Moment hierarchy for a compass-type model on the frustrated bilayer kagome lattice, K = (1, 1, 1)

Spins 1/2 with Pauli matrices σ = (X, Y, Z) sit on the infinite frustrated bilayer kagome lattice. Its 2D cell has six sites (A1 to A6), and A3(−1,1) is A3 shifted by (−1,1) cells. Each cell's 27 bonds form three symmetry classes:
class 1, K₁ = 1: x-bonds A1–A3, A1–A3(−1,1), A1–A4, A1–A4(0,1), A3–A4, A3–A4(1,0); y-bonds A2–A5, A2–A5(1,−1), A2–A6, A2–A6(1,0), A5–A6, A5–A6(0,1) (in a layer, making separate nets)
class 2, K₂ = 1: z-bonds A1–A5, A2–A3, A4–A6 (rungs, making dimers)
class 3, K₃ = 1: z-bonds A1–A2, A1–A2(−1,1), A1–A6, A1–A6(0,1), A2–A4, A2–A4(1,0), A3–A5, A3–A5(1,−1), A3–A6, A3–A6(1,0), A4–A5, A4–A5(0,−1) (diagonals between the layers, making a connected net)
H = Σ K σᵞᵢσᵞⱼ counts each bond once. Here γ is the bond's own axis. Bound the ground-state energy per site, e.

Bounds and proved ranges are rounded outwards (lower ends down, upper ends up). Gaps and percentages come from the printed numbers.

Let k₁, k₂, k₃ be the means of ⟨σᵞσᵞ⟩ over each class. Then e = 2k₁ + 0.5 k₂ + 2k₃. A symmetry that permutes the bonds' axes permutes X, Y and Z with them, by a rotation that includes time reversal if the permutation is odd. Squares give a first bound. Products are symmetrized, so that anticommuting strings cancel, and a string outside H is bounded by ±1.
Call A1 site 0 and A3, A4, A4(0,1), A3(−1,1), A5, A2, A6, A6(0,1), A2(−1,1) sites 1 to 9, with T₁ = X₀X₁+X₀X₂+X₀X₃+X₀X₄, T₂ = Z₀Z₅ and T₃ = Z₀Z₆+Z₀Z₇+Z₀Z₈+Z₀Z₉. For V = 5.6 + 0.9 T₁ + T₂ + 0.9 T₃,
  0 ≤ V² = 31.36 + 10.08 T₁ + 11.2 T₂ + 10.08 T₃ + 0.81 T₁² + 1.8 T₁T₂ + 1.62 T₁T₃ + T₂² + 1.8 T₂T₃ + 0.81 T₃².
On average T₁ = 4k₁, T₂ = k₂, T₃ = 4k₃, T₁² ≤ 12 + 4k₁, T₁T₂ = 0, T₁T₃ = 0, T₂² = 1, T₂T₃ ≤ 4 and T₃² ≤ 16, so 43.56 k₁ + 11.2 k₂ + 40.32 k₃ ≥ −62.24.
Multiplying by 0.04591 gives e ≥ −2.85744 + R, with the remainder R = 0.00017 k₁ − 0.0142 k₂ + 0.14891 k₃ (rounded away from zero). Since k₁ ≥ −1, k₂ ≤ 1 and k₃ ≥ −1, R ≥ −0.16328. So e ≥ −3.0208.

Any state bounds e from above. These repeat a unit along the given cell vectors, perhaps with commuting or disjoint gates on top, so that interval arithmetic can evaluate them on the infinite lattice.
optimized unit | repeated by | e ≤
six unentangled spins | (1,0) (0,1) | −2.5 + 10⁻⁶
six spins with 27 commuting gates exp(−iθSᶻSᶻ), one a bond, in local axes | (1,0) (0,1) | −2.5900
one 12-site cluster | (1,0) (1,−2) | −2.5540
one 14-site and one 10-site cluster joined by five 4-site gates | (2,−2) (1,1) | −2.5742

The matrix ⟨P†Q⟩ over any list of operators is positive semidefinite in every state. A ground state averaged over symmetries keeps its energy, so entries can be equated under translations and 24 point operations, and many vanish or coincide by spin symmetries and time reversal. Optimizing over the remaining entries, or moments, is a semidefinite program, whose dual certificate is verified in interval arithmetic. The list is centred on A1, with 1 included, and reach is the sum of an operator's sites' distances from the centre, in bonds. For example, with A1, A3, A5, A2 as sites 0 to 3, the matrix's real part includes
P \ Q | X₀ | X₁ | iY₀Z₂ | iY₀Z₃
X₀ | 1 | k₁ | −k₂ | −k₃
X₁ | k₁ | 1 | 0 | 0
iY₀Z₂ | −k₂ | 0 | 1 | ⟨Z₂Z₃⟩
iY₀Z₃ | −k₃ | 0 | ⟨Z₂Z₃⟩ | 1

rung | operators added (how many) | moments | e ≥ | relative gap to −2.5900 | uncertified k₁, k₂, k₃ | seconds
1 | X, Y, Z to reach 1 (30); H's own bond strings to reach 1 (9) | 13 | −2.7828 | 7.4% | −0.24, −0.92, −0.92 | <0.1
2 | X, Y, Z to reach 2 (78); H's own bond strings to reach 2 (29) | 74 | −2.7279 | 5.3% | −0.19, −0.94, −0.94 | <0.1
3 | other Pauli strings on bonds to reach 2 (232) | 298 | −2.6060 | 0.62% | −0.11, −0.96, −0.96 | 0.2
4 | products of spins two steps apart to reach 2 (288) | 1230 | −2.5995 | 0.37% | −0.10, −0.96, −0.96 | 2
5 | three-spin products to reach 2 (972) | 1230 | −2.5934 | 0.13% | −0.09, −0.96, −0.96 | 3
6 | H's own bond strings to reach 5 (149); other Pauli strings on bonds to reach 4 (680); products of spins two steps apart to reach 3 (720) | 6879 | −2.5926 | 0.10% | −0.09, −0.97, −0.97 | 160
Three-spin products live on connected triples.

Starting from rung 5's −2.5934, each group of operators is either dropped or extended by one shell, and the extensions' gains were used to choose rung 6:
operators | e ≥ if dropped | next reach (how many) | moments | e ≥ if extended
X, Y, Z | −2.5934 | 3 (162) | 3058 | −2.5932
H's own bond strings | −2.5934 | 3 (61) | 1437 | −2.5931
other Pauli strings on bonds | −2.5938 | 3 (488) | 2295 | −2.5929
products of spins two steps apart | −2.5944 | 3 (720) | 2742 | −2.5929
three-spin products | −2.5995 | not run | – | –
Dropping three-spin products costs most, 0.0061 or 179% of that rung's gap. Adding other Pauli strings on bonds gained 0.1219 at first, but only 0.0004 of that is lost by dropping them now.

Rung 6 raises the −3.0208 worked out above to −2.5926, with a separate certificate that isn't printed. So −2.5926 ≤ e ≤ −2.5900, which is 0.0900 to 0.0926 below the unentangled state's −2.5. Minimizing and maximizing a mean under rung 5 and e ≤ −2.5900 bounds it too.
symmetry-averaged mean | rung 6, uncertified | best trial state | proved range
k₁ | −0.090 | −0.085 | −0.109 to −0.074
k₂ | −0.965 | −0.968 | −0.977 to −0.949
k₃ | −0.965 | −0.968 | −0.977 to −0.949

At other values of K₂, rung 5 and a state with commuting gates, its repeating unit and angles chosen afresh for each row, give these bounds, beside the rung's uncertified means:
K₂ | e ≥ | e ≤ | relative gap | k₁ | k₂ | k₃
0.25 | −2.2341 | −2.2288 | 0.24% | −0.11 | −0.95 | −0.95
0.5 | −2.3533 | −2.3488 | 0.19% | −0.10 | −0.96 | −0.96
0.75 | −2.4731 | −2.4692 | 0.16% | −0.10 | −0.96 | −0.96
1.25 | −2.7141 | −2.7111 | 0.11% | −0.09 | −0.97 | −0.97
1.5 | −2.8353 | −2.8326 | 0.095% | −0.08 | −0.97 | −0.97
2 | −3.0785 | −3.0763 | 0.072% | −0.08 | −0.98 | −0.97